Rotational levels of ⁹Be²⁸Si up to J = 80

For the ³Σ⁻ state of ⁹Be²⁸Si, with electron spin ignored, let ρ = r/(2.15 Å) > 0 be the scaled bond length and z = 1 − 1/ρ. At rotational quantum number J, in cm⁻¹,

H_J = 0.535(−d²/dρ² + J(J + 1)/ρ²) + V, V = 144800z² − 157000z³ − 382000z⁴ − 264000z⁵ + 3700000z⁶.

The constant B = 0.535 belongs to the reduced mass 6.8164 u. V was fitted to CCSD(T)/def2-TZVPP energies from 1.81 to 2.72 Å (rms error 6 cm⁻¹ about its unrounded minimum) and made to keep a single well outside that range; the rounded numbers define H_J.

Bound the lowest eigenvalue E(J) for J ≤ 80, and the rotational constant B₀ = 0.535⟨1/ρ²⟩ of the J = 0 state. All claims are about this model, not about experiment.

Bounds, including the coefficients of linear ones, the range of B₀'s percentage change and any figure marked "at least", are rounded outwards (lower ones down, upper ones up). Gaps and percentages come from the printed numbers.

By Sturm's theorem V ≥ 85900(z − 0.0006)² − 0.08 for all z < 1. The right side is Kratzer's potential, 85900/ρ² − 171696.9/ρ + 85796.87. Its 1/ρ² term joins the centrifugal one, leaving a Coulomb problem at any J. With g = 85900/0.535 = 160560.748 and n = ½ + √(g + (J + ½)²),

E(J) ≥ 85900·0.9994²·(1 − g/n²) − 0.08.

At J = 0, n = 401.200633 and E ≥ 213.7; at J = 80, n = 409.206493 and E ≥ 3529.7. The curve 84000(z + 0.003)² − 2, also under V and with its own g = 157009.346, gives a lower bound β on the next level when n is raised by 1.

Trial functions ρ^p exp(−bρ) have rational moments. For J = 0 take p = 515.8 and b = 514, so that (1031.6 − k)⟨zᵏ⁺¹⟩ = (3.6 − 2k)⟨zᵏ⟩ + k⟨zᵏ⁻¹⟩ and ⟨z⟩ = 0.00349, ⟨z²⟩ = 0.000975726, ⟨z³⟩ = 6.400×10⁻⁶, ⟨z⁴⟩ = 2.831×10⁻⁶, ⟨z⁵⟩ = 1.28×10⁻⁸ and ⟨z⁶⟩ = 1.37×10⁻⁸. The kinetic energy is 0.535·514²/1030.6 = 137.148 and ⟨V⟩ = 141.285 − 1.005 − 1.081 − 0.003 + 0.051. The sum ε, rounded up below, is an upper bound, and with the variance σ² Temple's lower bound is ε − σ²/(β − ε).

J | Kratzer's bound | p | b | ε | σ² | β | Temple's bound
0 | 213.7 | 515.8 | 514 | 276.40 | 139 | 634.3 | 276.00
20 | 436.7 | 515.6 | 513 | 499.38 | 140 | 857.2 | 498.98
40 | 1078.0 | 512 | 507 | 1143.06 | 150 | 1498 | 1142.63
60 | 2118.8 | 506.8 | 498 | 2195.66 | 167 | 2537.7 | 2195.16
80 | 3529.7 | 498.2 | 484 | 3637.47 | 192 | 3946.3 | 3636.84

At J = 80 the gap between the bounds, relative to the rotational energy 3361, is 3.2% with Kratzer's curve (200 ms) and 0.019% with Temple's (80 ms, given β). Mixing in the powers ρ^(p−2) to ρ^(p+2) gives [3637.33577, 3637.33658], or 2.4×10⁻⁵% (5 ms, given β, p and b), and with ρ^(p−4) to ρ^(p+4) the gap is 6.0×10⁻⁸% (7 ms). Those nine functions give 276.309070 ≤ E(0) ≤ 276.309071, 499.285465 ≤ E(20) ≤ 499.285467, 1142.962660 ≤ E(40) ≤ 1142.962661, 2195.547674 ≤ E(60) ≤ 2195.547676 and 3637.336471 ≤ E(80) ≤ 3637.336473.

H_J is linear in λ = J(J + 1), so E is a minimum of linear functions and concave in λ. It lies above the chord from λ = 0 to 6480, and below the line given by the J = 0 trial function, whose ⟨1/ρ²⟩ is 1028²/(1031.6·1030.6). For all 81 values of J at once,

276.309 + 0.518677λ ≤ E(J) ≤ 276.4 + 0.531789λ.

At J = 40 (λ = 1640) this reads 1126.93928 ≤ E ≤ 1148.53396. The chord loses 16 there, against 65 for Kratzer's curve.

B₀ is the slope at λ = 0, so it lies between the slopes of the chords on either side. The operator is just as well defined for the unphysical λ = ±¼. Thirteen functions give E ≥ 276.17613619 at λ = −¼, E ≤ 276.30907092 at 0 and E ≥ 276.44200537 at ¼, so 0.5317378 ≤ B₀ ≤ 0.5317390. Zero-point motion thus changes the rotational constant of ⁹Be²⁸Si by −0.6098% to −0.6095%. Dunham's first-order estimate, with ω = 2√(0.535·144800) and a₁ = −157000/144800 − 2, is B + 3B²(1 + a₁)/ω = 0.5317849, too high by at least 4.5×10⁻⁵.

Concavity also makes the rigid rotor E(0) + B₀λ an upper bound. Its certified excess, beside the usual centrifugal estimate (0.535²/144800)λ², is:

J | excess | estimate
20 | [0.35347, 0.35399] | 0.34869
40 | [5.3964, 5.3984] | 5.3165
60 | [26.9217, 26.9262] | 26.479
80 | [84.6335, 84.6414] | 83.00

At J = 80 the estimate is too low by at least 1.6.

Gaps and ratios use the printed bounds unless stated. Intermediate decimals and uncertified values are each rounded from full precision.